Is there a bond in the 6hδu state of an electron and the charges 0.5 and 0.5?

An electron in ℝ³ has H = −½Δ − 0.5/r_A − 0.5/r_B in atomic units, with A and B fixed R apart. In ξ = (r_A+r_B)/R and η = (r_B−r_A)/R, the level that becomes 6h in the united atom, 6hδu, has axial angular momentum m = 2, no node in ξ and 3 nodes in η. With its energy E(R), does W = E + 0.25/R have a well, or dip under its limit at infinite R?

Bounds are rounded outwards (lower ones down, upper ones up), with the well's depth rounded down and distances after "good to" up. The percentage comes from the printed numbers.

At large R, 6hδu becomes the antisymmetric pair of n = 4 parabolic states with n₁ = 0, n₂ = 1, at −1/128. There W ≈ −1/128 − 1/(4R) − 6/R² + 144/R³ (uncertified), which attracts at long range through the charges 0.5 and −0.5 of the fragments.

With E = −2p²/R², 2r_Ar_B(H−E) is the sum of X = −∂(ξ²−1)∂ + 4/(ξ²−1) + p²(ξ²−1) − Rξ on ξ > 1 and Y = −∂(1−η²)∂ + 4/(1−η²) + p²(1−η²) on |η| < 1. X's lowest eigenvalue α and Y's fourth β grow with p and cancel at the level, so 6hδu lies above a trial energy exactly when α + β > 0 there. On Laguerre and Legendre series, X and Y are diagonal plus a sum of squares. Dropping the squares beyond a cut gives exact floors under α and β, and zeroing the coefficients beyond it gives ceilings.
An uncertified scan of the curve suggests three distances, and their energies the trial value W = −0.0109, where p² = 0.125R + 0.00545R²:
R = 60, p² ≈ 27.120: α ≥ −45.3 and β ≥ 45.6, so α + β ≥ 0.3.
R = 80, p² ≈ 44.880: α ≤ −56.6 and β ≤ 56.3, so α + β ≤ −0.3.
R = 100, p² ≈ 67.000: α ≥ −68 and β ≥ 69, so α + β ≥ 1.
So W is under −0.0109 at 80 but above it at 60 and 100, and has a minimum between. Shorter cuts at N Laguerre and L Legendre terms of the right parity show how many that takes:
N | L | W(60) ≥ | W(80) ≤ | W(100) ≥ | well? | time
2 | 3 | −0.01139 | −0.01090 | −0.01276 | undecided | 8 ms
2 | 4 | −0.01106 | −0.01096 | −0.01095 | undecided | 7 ms
3 | 5 | −0.01077 | −0.01098 | −0.01067 | yes | 8 ms

Closer triples narrow it. W(74) is at least 5.4×10⁻⁶ under W(72) and 2.0×10⁻⁶ under W(76). W(74.4) is at least 4.3×10⁻⁸ under W(74.2) and 2.8×10⁻⁸ under W(74.6). So a minimum lies within 0.2 of 74.4, where W ≤ −0.01101.

Here are more enclosures along 6hδu. The kinetic energy T, and W's slope, which the virial theorem gives as −(W+T)/R from unrounded values, are uncertified.
R | E | W + 1/128 | T | slope
45 | [−0.01512, −0.01511] | [−0.00176, −0.00174] | 0.0154 | −0.00013
60 | [−0.01493, −0.01492] | [−0.00296, −0.00294] | 0.0132 | −4.1×10⁻⁵
74 | [−0.01440, −0.01439] | [−0.00321, −0.00319] | 0.0111 | −8×10⁻⁷
93 | [−0.01349, −0.01348] | [−0.00299, −0.00297] | 0.00905 | 1.9×10⁻⁵
120 | [−0.01233, −0.01232] | [−0.00244, −0.00242] | 0.00783 | 2.0×10⁻⁵
190 | [−0.01060, −0.01059] | [−0.00148, −0.00146] | 0.00766 | 8.6×10⁻⁶
250 | [−0.00991, −0.00990] | [−0.00110, −0.00108] | 0.00773 | 4.7×10⁻⁶

To cover the gaps between these points, note that the product RE falls as R grows, with slope −T. So a floor under E at R keeps W ≥ −0.014 inwards as far as (RE + 0.25)/(−0.014):
E(250) ≥ −0.00991 gives RW ≥ −2.2275, good to 160.
E(160) ≥ −0.0112 gives RW ≥ −1.542, good to 111.
E(111) ≥ −0.0127 gives RW ≥ −1.1597, good to 83.
E(83) ≥ −0.014 gives RW ≥ −0.912, good to 66.
E(66) ≥ −0.0148 gives RW ≥ −0.7268, good to 52.
E(52) ≥ −0.0151 gives RW ≥ −0.5352, good to 39.
E(39) ≥ −0.0151 gives RW ≥ −0.3389, good to 25.
E(25) ≥ −0.0146 gives RW ≥ −0.115, good to 9.
E(9) ≥ −0.014 gives RW ≥ 0.124, good to 0.
That is 9 steps. W ≥ −0.0115 takes 23 steps (0.1 s). W ≥ −0.0111 takes 56 steps (0.3 s).

So the least W for R ≤ 250 is in [−0.0111, −0.01101], a gap of 2.8% of the depth 0.00319 that comes next. 6hδu is bound by at least 0.00319 hartree (0.086 eV) against −1/128. Multiplying both charges by t, at R/t, multiplies E by t² and the repulsion by t³, so it stays bound for t < 1 + 0.00319×74.4/0.25, which is at least 1.94.